A renormalized lower bound for the spin-1 Heisenberg chain with single-ion anisotropy and a field along z

Each site n ∈ ℤ has a spin Sₙ of length 1 (ħ = 1), and

H = Σₙ [Sₙ·Sₙ₊₁ + (Sᶻₙ)² − Sᶻₙ].

Bound the ground-state energy per site, e, by consistent marginals that a matrix-product tensor compresses.

Bounds are rounded outwards (lower ones down, upper ones up). Gaps come from the printed numbers.

Turning every second spin by π about z makes the summand −SˣₙSˣₙ₊₁ − SʸₙSʸₙ₊₁ + SᶻₙSᶻₙ₊₁ + (Sᶻₙ)² − Sᶻₙ, and all below is in that frame. Take the matrix-product state with A(+) = [[−7, 5], [−5, 1]], A(0) = [[10, 2], [−2, 4]] and A(−) = [[−4, −4], [4, 3]]. On the entries 11, 12, 22 of a symmetric M, its transfer map M → ΣAMAᵀ is [[165, 2, 45], [−1, −24, 1], [45, −2, 26]], with leading eigenvalue 178.29. Contracting with the left and right fixed points [[0.772, 0.003], [0.003, 0.228]] and [[0.772, −0.003], [−0.003, 0.228]] (shown rounded) gives ⟨SˣₙSˣₙ₊₁⟩ = 0.68776, ⟨SʸₙSʸₙ₊₁⟩ = 0.33618, ⟨SᶻₙSᶻₙ₊₁⟩ = −0.14286, ⟨(Sᶻₙ)²⟩ = 0.46603 and ⟨Sᶻₙ⟩ = 0.19809, so e ≤ −0.8988. Bond dimension χ = 48 gives e ≤ −0.9370. The best product state found has −0.6565, which puts the correlation energy at about 0.2805. Gaps to −0.9370, in brackets below, are fractions of that.

Minimizing the energy over density matrices of a window whose left and right marginals agree gives e ≥ −1.415 on 2 sites (170%), −1.058 on 3 (43%), −1.010 on 4 (26%) and −0.987 on 5 (18%), the last in 3 s.

Beyond four sites, keep only ω = (1⊗W⊗1)ρ(1⊗W⊗1)ᵀ, of side 9χ², where W sends the inner spins to the product of their matrices: ++ → [[24, −30], [30, −24]], +0 → [[−80, 6], [−52, −6]], +− → [[48, 43], [24, 23]], 0+ → [[−80, 52], [−6, −6]], 00 → [[96, 28], [−28, 12]], 0− → [[−32, −34], [24, 20]], −+ → [[48, −24], [−43, 23]], −0 → [[−32, −24], [34, 20]], −− → [[0, 4], [−4, −7]], and so on. If R and L multiply in one more spin's matrix on the right and on the left, the next length's ω′ ⪰ 0 has tr_right ω′ = (1⊗R)ω(1⊗R)ᵀ and tr_left ω′ = (L⊗1)ω(L⊗1)ᵀ. The state is also averaged over the rotation by π about z, which the four-site ρ must respect. The true state meets all these conditions whatever the tensor, so each entry below is a lower bound on e. A column ends when it stalls, closes the gap or grows costly.

sites | side of ρ | the tensor above | a χ = 3 tensor with energy −0.9274
6 | 729 | −0.975 (14%), 0.3 s | −0.975 (14%), 2 s
8 | 6561 | −0.964 (9.6%), 0.5 s | −0.957 (7.1%), 5 s
12 | 3¹² | −0.959 (7.8%), 0.8 s | −0.950 (4.6%), 12 s
16 | 3¹⁶ | −0.958 (7.5%), 1 s | −0.9467 (3.5%), 19 s
24 | 3²⁴ | −0.958 (7.5%), 2 s | −0.9459 (3.2%), 30 s

Compression leaves a gap of 0.0089 at best in this table, 5.6 times smaller than the 0.0500 of five full sites. A random χ = 2 tensor gives −0.985 (17%) on 12 sites. Altogether −0.9459 ≤ e ≤ −0.9370. The lower bound comes from the table's entry for 24 sites and χ = 3, and the upper from the state with χ = 48, by separate certificates that are not printed.

uncertified mean, in the turned frame | optimum on 24 sites, χ = 3 | a trial state of large χ
SˣₙSˣₙ₊₁ | 0.5344 | 0.5353
SʸₙSʸₙ₊₁ | 0.5198 | 0.5141
SᶻₙSᶻₙ₊₁ | −0.1716 | −0.1648
(Sᶻₙ)² | 0.4442 | 0.4425
Sᶻₙ | 0.1642 | 0.1653